Positive operators on three qubits: is AB + BA ≥ 0?

X, Y, Z are Pauli matrices, and a string is a product of them. Show that A and B are nonnegative, and decide whether AB + BA ≥ 0, as it would be for numbers.
  (a) A = 6 + X₁X₂ − 4X₃ − X₂Z₃; B = 6 + 3X₁Z₂ − Y₁Y₂ − 3Z₁Z₃
  (b) A = 8 − 3X₁X₂ − X₃ + 4X₂Z₃; B = 6 + 3X₁Z₂ + Y₁Y₂ + 4Z₁Z₃
  (c) A = 8 − 3X₁X₂ + 4X₃ − X₂Z₃; B = 6 + 4X₁Z₂ − Y₁Y₂ − Z₁Z₃
  (d) A = 6 − 4X₁X₂ − X₃ − X₂Z₃; B = 6 − 4X₁Z₂ − Y₁Y₂ + 3Z₁Z₃

Bounds are rounded outwards (lower ones down, upper ones up).

(a) A sum Σ aP of mutually anticommuting strings squares to Σ a², so it is at least −√(Σ a²). Splitting the terms into such groups,
  −4X₃ − X₂Z₃ ≥ −√(16 + 1) = −√17
  X₁X₂ ≥ −1
and A ≥ 5 − √17 ≥ 0.87. Likewise
  3X₁Z₂ − 3Z₁Z₃ ≥ −√(9 + 9) = −3√2
  −Y₁Y₂ ≥ −1
and B ≥ 5 − 3√2 ≥ 0.75. If A and B commuted, that would settle it. But AB − BA = −6iY₂ + 6iY₁X₂Z₃ − 24iZ₁Y₃ + 6iX₁Y₂Z₃ + 2iY₁Z₂Z₃.

Anticommuting pairs drop out of the symmetric product: AB + BA = 72 + 2Z₁Z₂ + 12X₁X₂ − 24X₁Z₂X₃ + 8Y₁Y₂X₃ − 48X₃ + 6Z₁X₂ − 12X₂Z₃ + 36X₁Z₂ − 12Y₁Y₂ − 36Z₁Z₃. The question is whether M = AB + BA = 72 + 2H is nonnegative, where H = Z₁Z₂ + 6X₁X₂ − 12X₁Z₂X₃ + 4Y₁Y₂X₃ − 24X₃ + 3Z₁X₂ − 6X₂Z₃ + 18X₁Z₂ − 6Y₁Y₂ − 18Z₁Z₃.

Take the state (unnormalized, with Z = 1 on ↑):
  5|↑↑↑⟩ + 3|↑↑↓⟩ − |↑↓↑⟩ − 2|↑↓↓⟩ − 2|↓↑↑⟩ − |↓↑↓⟩ − 3|↓↓↑⟩ − 5|↓↓↓⟩ on sites 1, 2 and 3, with ⟨X₃⟩ = ⟨Y₁Y₂⟩ = 34/39, ⟨X₁X₂⟩ = ⟨X₁Z₂⟩ = −2/3, ⟨Z₁X₂⟩ = ⟨X₁Z₂X₃⟩ = −22/39, ⟨Z₁Z₂⟩ = 29/39, ⟨Z₁Z₃⟩ = 1/3, ⟨X₂Z₃⟩ = 2/39, ⟨Y₁Y₂X₃⟩ = 1
This gives ⟨H⟩ = 29/39 + 6·(−2/3) − 12·(−22/39) + 4 − 24·(34/39) + 3·(−22/39) − 6·(2/39) + 18·(−2/3) − 6·(34/39) − 18·(1/3) = −1507/39 ≤ −38.6410. Then ⟨M⟩ = 72 + 2·(−1507/39) = −206/39 ≤ −5.2820, so the inequality is false. M's least eigenvalue (uncertified) is about −5.511.

(b) Grouping the terms,
  −X₃ + 4X₂Z₃ ≥ −√(1 + 16) = −√17
  −3X₁X₂ ≥ −3
and A ≥ 5 − √17 ≥ 0.87. Likewise
  3X₁Z₂ + 4Z₁Z₃ ≥ −√(9 + 16) = −5
  Y₁Y₂ ≥ −1
and B ≥ 0. But AB − BA = 18iY₂ + 24iY₁X₂Z₃ + 8iZ₁Y₃ − 24iX₁Y₂Z₃ + 8iY₁Z₂Z₃.

Now AB + BA = 96 + 6Z₁Z₂ − 36X₁X₂ − 6X₁Z₂X₃ − 2Y₁Y₂X₃ − 12X₃ + 32Z₁X₂ + 48X₂Z₃ + 48X₁Z₂ + 16Y₁Y₂ + 64Z₁Z₃. The question is whether M = AB + BA = 96 + 2H is nonnegative, where H = 3Z₁Z₂ − 18X₁X₂ − 3X₁Z₂X₃ − Y₁Y₂X₃ − 6X₃ + 16Z₁X₂ + 24X₂Z₃ + 24X₁Z₂ + 8Y₁Y₂ + 32Z₁Z₃.

Take the state:
  2|↑↑↑⟩ − 2|↑↑↓⟩ − |↑↓↑⟩ − 4|↑↓↓⟩ − 4|↓↑↑⟩ − |↓↑↓⟩ + 2|↓↓↑⟩ − 2|↓↓↓⟩ on sites 1, 2 and 3, with ⟨X₃⟩ = ⟨Y₁Y₂⟩ = 0, ⟨X₁X₂⟩ = 16/25, ⟨X₁Z₂⟩ = −12/25, ⟨Z₁X₂⟩ = ⟨X₁Z₂X₃⟩ = 12/25, ⟨Z₁Z₂⟩ = −9/25, ⟨Z₁Z₃⟩ = −3/5, ⟨X₂Z₃⟩ = −4/5, ⟨Y₁Y₂X₃⟩ = 1
This gives ⟨H⟩ = 3·(−9/25) − 18·(16/25) − 3·(12/25) − 1 + 16·(12/25) + 24·(−4/5) + 24·(−12/25) + 32·(−3/5) = −57.28. Then ⟨M⟩ = 96 + 2·(−57.28) = −18.56, so the inequality is false. M's least eigenvalue is about −18.681.

(c) Grouping the terms,
  4X₃ − X₂Z₃ ≥ −√(16 + 1) = −√17
  −3X₁X₂ ≥ −3
and A ≥ 5 − √17 ≥ 0.87. Likewise
  4X₁Z₂ − Z₁Z₃ ≥ −√(16 + 1) = −√17
  −Y₁Y₂ ≥ −1
and B ≥ 5 − √17 ≥ 0.87. But AB − BA = 24iY₂ − 6iY₁X₂Z₃ + 8iZ₁Y₃ + 8iX₁Y₂Z₃ + 2iY₁Z₂Z₃.

Now AB + BA = 96 − 6Z₁Z₂ − 36X₁X₂ + 32X₁Z₂X₃ − 8Y₁Y₂X₃ + 48X₃ + 2Z₁X₂ − 12X₂Z₃ + 64X₁Z₂ − 16Y₁Y₂ − 16Z₁Z₃. The question is whether M = AB + BA = 96 + 2H is nonnegative, where H = −3Z₁Z₂ − 18X₁X₂ + 16X₁Z₂X₃ − 4Y₁Y₂X₃ + 24X₃ + Z₁X₂ − 6X₂Z₃ + 32X₁Z₂ − 8Y₁Y₂ − 8Z₁Z₃.

Take the state:
  |↑↑↑⟩ − 2|↑↑↓⟩ − 4|↑↓↑⟩ + 3|↑↓↓⟩ − 3|↓↑↑⟩ + 4|↓↑↓⟩ − 2|↓↓↑⟩ + |↓↓↓⟩ on sites 1, 2 and 3, with ⟨X₃⟩ = −14/15, ⟨X₁X₂⟩ = ⟨X₁Z₂X₃⟩ = 2/3, ⟨X₁Z₂⟩ = −11/15, ⟨Y₁Y₂⟩ = 14/15, ⟨Z₁X₂⟩ = ⟨Z₁Z₂⟩ = −2/3, ⟨Z₁Z₃⟩ = ⟨X₂Z₃⟩ = 2/15, ⟨Y₁Y₂X₃⟩ = −1
This gives ⟨H⟩ = −3·(−2/3) − 18·(2/3) + 16·(2/3) − 4·(−1) + 24·(−14/15) − 2/3 − 6·(2/15) + 32·(−11/15) − 8·(14/15) − 8·(2/15) = −256/5 = −51.2. Then ⟨M⟩ = 96 + 2·(−51.2) = −6.4, so the inequality is false. M's least eigenvalue is about −6.698.

(d) Grouping the terms,
  −X₃ − X₂Z₃ ≥ −√(1 + 1) = −√2
  −4X₁X₂ ≥ −4
and A ≥ 2 − √2 ≥ 0.58. Likewise
  −4X₁Z₂ + 3Z₁Z₃ ≥ −√(16 + 9) = −5
  −Y₁Y₂ ≥ −1
and B ≥ 0. But AB − BA = −32iY₂ + 24iY₁X₂Z₃ + 6iZ₁Y₃ − 8iX₁Y₂Z₃ + 2iY₁Z₂Z₃.

Now AB + BA = 72 − 8Z₁Z₂ − 48X₁X₂ + 8X₁Z₂X₃ + 2Y₁Y₂X₃ − 12X₃ − 6Z₁X₂ − 12X₂Z₃ − 48X₁Z₂ − 12Y₁Y₂ + 36Z₁Z₃. The question is whether M = AB + BA = 72 + 2H is nonnegative, where H = −4Z₁Z₂ − 24X₁X₂ + 4X₁Z₂X₃ + Y₁Y₂X₃ − 6X₃ − 3Z₁X₂ − 6X₂Z₃ − 24X₁Z₂ − 6Y₁Y₂ + 18Z₁Z₃.

Take the state:
  3|↑↑↑⟩ + |↑↑↓⟩ + 4|↑↓↑⟩ + 7|↑↓↓⟩ + 7|↓↑↑⟩ + 4|↓↑↓⟩ − |↓↓↑⟩ − 3|↓↓↓⟩ on sites 1, 2 and 3, with ⟨X₃⟩ = ⟨Y₁Y₂⟩ = 62/75, ⟨X₁X₂⟩ = ⟨X₁Z₂⟩ = 2/3, ⟨Z₁X₂⟩ = ⟨X₁Z₂X₃⟩ = 38/75, ⟨Z₁Z₂⟩ = −11/15, ⟨Z₁Z₃⟩ = −1/3, ⟨X₂Z₃⟩ = 2/15, ⟨Y₁Y₂X₃⟩ = 1
This gives ⟨H⟩ = −4·(−11/15) − 24·(2/3) + 4·(38/75) + 1 − 6·(62/75) − 3·(38/75) − 6·(2/15) − 24·(2/3) − 6·(62/75) + 18·(−1/3) = −44.28. Then ⟨M⟩ = 72 + 2·(−44.28) = −16.56, so the inequality is false. M's least eigenvalue is about −16.786.